Lowest level of an octomino with free and attractive walls

A B ·
C D E
F G H

In the union of these 8 unit squares, a particle has the energy ∫|∇ψ|² + ∮αψ², so that ∂ψ/∂n + αψ = 0 on the boundary. Here α = −1.5 along the top of AB and the right of B; and α = 0 (free, or Neumann) on every other wall. Bound the lowest eigenvalue λ, in the continuum. Also bound s = ∫ψ² over the walls with α = −1.5, for the normalized ground state.

Bounds are rounded outwards (lower ones down, upper ones up). Gaps and the bounds on s come from the printed numbers.

A constant ψ gives λ ≤ (−1.5×3)/8 = −9/16. Along a straight run of squares, the energy per unit probability is at least the lowest level of an interval with the same length and end coefficients.

direction | runs | length | α at the ends | level ≥
along x | AB | 2 | −1.5, 0 | −2.272
along x | CDE, FGH | 3 | 0, 0 | 0
along y | ACF, BDG | 3 | −1.5, 0 | −2.252
along y | EH | 2 | 0, 0 | 0

No square's two runs are cheaper than A's, so slicing gives λ ≥ −4.524.

From above, try a piecewise bilinear ψ with these corner values:

 2  4 19  ·
 0  1  2  0
 0  0  0  0
 0  0  0  0

Summed over A to H, ∫|∇ψ|² = (52 + 1180 + 4 + 16 + 16 + 0 + 0 + 0)/6 = 634/3 and ∫ψ² = (136 + 2062 + 4 + 28 + 16 + 0 + 0 + 0)/36 = 1123/18. The integral of ψ² is 884/3 where α = −1.5. So λ ≤ −4152/1123 ≤ −3.697.

Hersch's method gives each shared edge its own number p, and adds p∫ψ² over that edge to the energy on one side and −p∫ψ² on the other, which changes nothing in total. Each square then separates into intervals with these Robin coefficients at their ends (α at walls), and λ is at least the lowest square's level. The table gives each interval's two coefficients and its ground state, with rounded constants and coordinates measured within the square, and adds up the exact levels, each rounded down.

square | x ends: ground state | y ends: ground state | level ≥
A | (0, −1.3): cosh(1.45x) | (1.3, −1.5): cosh(1.51y + 1.3) | −2.106 − 2.284 = −4.390
B | (1.3, −1.5): cosh(1.51x + 1.3) | (2.6, −1.5): sinh(1.45y + 0.63) | −2.284 − 2.116 = −4.400
C | (0, −1.5): cosh(1.62x) | (2, −1.3): sinh(1.25y + 0.73) | −2.631 − 1.568 = −4.199
D | (1.5, 2.3): cos(1.67x − 0.73) | (2, −2.6): cosh(2.60y + 1.0) | 2.798 − 6.780 = −3.982
E | (−2.3, 0): cosh(2.34(1−x)) | (2, 0): cos(1.08(1−y)) | −5.489 + 1.159 = −4.330
F | (0, 0): 1 | (0, −2): cosh(2.07y) | −4.266
G | (0, 0): 1 | (0, −2): cosh(2.07y) | −4.266
H | (0, 0): 1 | (0, −2): cosh(2.07y) | −4.266

Hence λ ≥ −4.400, set by B. Subdividing tightens this. Each row below uses the optimal p on its grid for the lower bound, and Rayleigh–Ritz with piecewise biquadratic functions for the upper one. Graded parts grow as 1:3:5:… from both ends.

parts per side | numbers p | functions | lower | upper | gap/(−upper) | time
1 | 10 | 45 | −4.391 | −4.289 | 2.4% | 7 ms
2 equal | 52 | 153 | −4.369 | −4.329 | 0.92% | 10 ms
4 graded | 232 | 561 | −4.350 | −4.339 | 0.25% | 30 ms
8 graded | 976 | 2145 | −4.3439 | −4.3412 | 0.062% | 70 ms
16 graded | 4000 | 8385 | −4.34217 | −4.34148 | 0.016% | 0.3 s

If α = −1.5 is changed to β, the old ground state shows that the new level is at most −4.34148 + (β + 1.5)s.

β | lower | upper | hence
−2.25 | −10.044 | −10.042 | s ≤ 7.61
−1.65 | −5.3016 | −5.3004 | s ≤ 6.41
−1.35 | −3.4774 | −3.4761 | s ≥ 5.76
−0.75 | −0.99710 | −0.99633 | s ≥ 4.45

The best biquadratic trial state has s = 6.08, with 53.5% along the top of AB and 46.5% along the right of B.